Two coupled potential curves

(a) A particle on the line with two internal states has H = −d²/dx² + [[V₁, C], [C, V₂]] (ħ²/2m = 1), with V₁ = 4x² + 2x, V₂ = 4x² and C = x/2. Enclose its lowest energy E₀.
(b) As in (a), with C = x.
(c) As in (a), with C = 2x.

Bounds are rounded outwards (lower ones down, upper ones up). Gaps and percentages come from the rounded numbers as printed.

(a) Each channel obeys −d²/dx² ≥ W′ − W² with a W of its own. So with Uᵢ = Vᵢ + Wᵢ′ − Wᵢ², H ≥ E if U₁ > E and (U₁ − E)(U₂ − E) ≥ C² everywhere.

Take W₁ = W₂ = 5x/3 + 1/3, and E = 6/5. Then
  U₁ − E = 11x²/9 + 8x/9 + 16/45 = (5/9)(x + 4/5)² + 2x²/3
  U₂ − E = 11x²/9 − 10x/9 + 16/45
  (U₁ − E)(U₂ − E) − C² = 121x⁴/81 − 22x³/81 − 199x²/540 − 32x/405 + 256/2025 = (121/81)(x² − x/11 − 1/5)² + (1/15)(x − 1)² + 3x²/20
so E₀ ≥ 6/5 = 1.2.

Take W₁ = 2x + 1/2 and W₂ = 5x/3, and E = 3/2. Then
  U₁ − E = 1/4
  U₂ − E = 11x²/9 + 1/6
  (U₁ − E)(U₂ − E) − C² = x²/18 + 1/24
so E₀ ≥ 3/2 = 1.5.

Upper bound. Put exp(−a(x − bᵢ)²/2) in channel i, with overlap exp(−a(b₁ − b₂)²/4). For a = 2, b₁ = −1 and b₂ = 0, the channels' energies are 1 + 1 + 2 = 4 and 1 + 1 = 2, and their coupling is −e^(−1/2)/4. So E₀ ≤ 3 − √(1² + 1/(16e)) < 1.99.

So 1.50 ≤ E₀ ≤ 1.99, a gap of 25% of the height above the lower adiabatic curve's minimum (2.00). Numerically (uncertified) E₀ ≈ 1.720. On the same scale the lower bounds 1.20 and 1.50 miss it by 26% and 11%, and the upper by 14%.

(b) Take W₁ = W₂ = 5x/3 + 1/3, and E = 1. Then
  U₁ − E = 11x²/9 + 8x/9 + 5/9 = (11/9)(x + 4/11)² + 13/33
  U₂ − E = 11x²/9 − 10x/9 + 5/9
  (U₁ − E)(U₂ − E) − C² = 121x⁴/81 − 22x³/81 − 17x²/27 − 10x/81 + 25/81 = (121/81)(x² − x/11 − 1/4)² + (31/729)(x − 9/4)² + 91x²/1458
so E₀ ≥ 1.

Take W₁ = 7x/4 + 1/2 and W₂ = 3x/2, and E = 6/5. Then
  U₁ − E = 15x²/16 + x/4 + 3/10 = (15/16)(x + 2/15)² + 17/60
  U₂ − E = 7x²/4 + 3/10
  (U₁ − E)(U₂ − E) − C² = 105x⁴/64 + 7x³/16 − 31x²/160 + 3x/40 + 9/100 = (x + 2/5)²[(105/64)(x − 4/15)² + 515/4128] + (1/430)(x + 47/10)²
so E₀ ≥ 6/5 = 1.2.

For a = 2, b₁ = −1 and b₂ = 0, the channels' energies are 1 + 1 + 2 = 4 and 1 + 1 = 2, and their coupling is −e^(−1/2)/2. So E₀ ≤ 3 − √(1² + 1/(4e)) < 1.96.

So 1.20 ≤ E₀ ≤ 1.96, a gap of 38% of the height above the lower adiabatic curve's minimum (2.00). Numerically (uncertified) E₀ ≈ 1.636. On the same scale the lower bounds 1.00 and 1.20 miss it by 32% and 22%, and the upper by 16%.

(c) Take W₁ = W₂ = 4x/3 + 1/3, and E = 1/2. Then
  U₁ − E = 20x²/9 + 10x/9 + 13/18 = (20/9)(x + 1/4)² + 7/12
  U₂ − E = 20x²/9 − 8x/9 + 13/18
  (U₁ − E)(U₂ − E) − C² = 400x⁴/81 + 40x³/81 − 16x²/9 + 13x/81 + 169/324 = (400/81)(x² + x/20 − 1/5)² + (5/27)(x + 7/10)² + 7/30
so E₀ ≥ 1/2 = 0.5.

For a = 2, b₁ = −1/3 and b₂ = −1/3, the channels' energies are 1 + 1 − 2/9 = 16/9 and 1 + 1 + 4/9 = 22/9, and their coupling is −2/3. So E₀ ≤ 19/9 − √((1/3)² + 4/9) = 19/9 − √5/3 < 1.366.

So 0.500 ≤ E₀ ≤ 1.366, a gap of 43% of the height above the lower adiabatic curve's minimum (2.00). Numerically (uncertified) E₀ ≈ 1.3455. On the same scale the lower bound misses it by 42%, and the upper by 1.0%.